A two-electron InSb quantum dot in a magnetic field

Two electrons move in a continuous plane with ħω₀ = 2 meV of parabolic confinement and a perpendicular field of 0.2 T. InSb is modelled by one band with m* = 0.014, dielectric constant 16.8 and |g*| = 51, taking 1 hartree = 27211.4 meV and μ_B = 0.057884 meV/T as exact. Is the ground state a singlet or a triplet?

Bounds on ε, on energies and on the fields at which levels change order are rounded outwards (lower ones down, upper ones up). Percentages come from the printed bounds.

In meV, ½ħω_c = 0.057884 × 0.2/0.014 = 0.82691, ħω = √(2² + 0.82691²) = 2.1642, and the effective hartree is 27211.4 × 0.014/16.8² = 1.3498. So the relative motion is p² + r²/4 + λ/r with λ = √(1.3498/2.1642) = 0.78974. If λ/r raises its lowest level of angular momentum m by ε, the energy is 2.1642(2 + m + ε) − 0.82691m, less 51 × 0.057884 × 0.2 = 0.5904 for the triplets of odd m. Only m ≥ 0 can win.

In the free state, Bazley gives ε ≥ min(λ/⟨r⟩, 2), and first order ε ≤ λ⟨r⟩/(2m + 1). The tangent 1/r ≥ 3/2a − r²/2a³ leaves an oscillator.
m | ⟨r⟩ | Bazley | a | tangent | first order
0 | √(π/2) | 0.630 | 1.6 | 0.7404 + 1(√0.6144 − 1), so 0.524 | 0.990
1 | (3/2)√(π/2) | 0.420 | 2.1 | 0.5641 + 2(√0.8294 − 1), so 0.385 | 0.495
2 | (15/8)√(π/2) | 0.336 | 2.5 | 0.4738 + 3(√0.8989 − 1), so 0.318 | 0.372

Now let f be that state times n powers of r. Rayleigh–Ritz gives upper bounds, and the inner projection λ/r ≥ λ|g⟩⟨g|r|g⟩⁻¹⟨g|, on the functions g = (free Hamiltonian − energy)f, gives lower ones.
m | at λ = 0 | simple bounds | n = 8
0 | 4.328 | [5.691, 6.471] | [6.10713, 6.10714]
1 | 5.075 | [5.984, 6.147] | [6.10492, 6.10493]
2 | 7.003 | [7.730, 7.809] | [7.79171, 7.79172]
The tangent at a = 2.9 puts m = 3 above 8.348 even with the Zeeman term, and rises by about 1.3 for each further m. So the ground state is the m = 1 triplet, with the m = 0 singlet 0.00220 to 0.00222 meV higher. Of the listed m, the simple bounds would leave m = 0 and 1 open.

The first five m have these energies at other fields, where a higher m may lie lower.
B (T) | ħω | λ | m = 0 | m = 1 | m = 2 | m = 3 | m = 4
0 | √(4 + 0²) = 2.000 | 0.8215 | [5.699, 5.700] | [6.988, 6.989] | [8.757, 8.758] | [10.636, 10.637] | [12.558, 12.559]
0.05 | √(4 + 0.2067²) = 2.011 | 0.8193 | [5.725, 5.726] | [6.668, 6.669] | [8.388, 8.389] | [9.923, 9.924] | [11.797, 11.798]
0.1 | √(4 + 0.4135²) = 2.042 | 0.8130 | [5.804, 5.805] | [6.417, 6.418] | [8.108, 8.109] | [9.318, 9.319] | [11.164, 11.165]
0.3 | √(4 + 1.2404²) = 2.3534 | 0.7573 | [6.573, 6.574] | [6.009, 6.010] | [7.755, 7.756] | [7.851, 7.852] | [9.765, 9.766]
0.4 | √(4 + 1.654²) = 2.595 | 0.7212 | [7.165, 7.166] | [6.082, 6.083] | [7.938, 7.939] | [7.559, 7.560] | [9.593, 9.594]
0.6 | √(4 + 2.481²) = 3.187 | 0.6508 | [8.593, 8.594] | [6.565, 6.566] | [8.744, 8.745] | [7.524, 7.525] | [9.902, 9.903]

These selected pairs of levels provably change order:
m | n | between (T) | width/upper end | time
0 and 1 | 2 | 0.1990 and 0.2002 | 0.60% | 0.28 s
0 and 1 | 3 | 0.19959 and 0.19966 | 0.035% | 0.29 s
0 and 1 | 4 | 0.19962 and 0.19963 | 0.0050% | 0.28 s
1 and 3 | 8 | 1.44751 and 1.44752 | 0.00069% | 0.34 s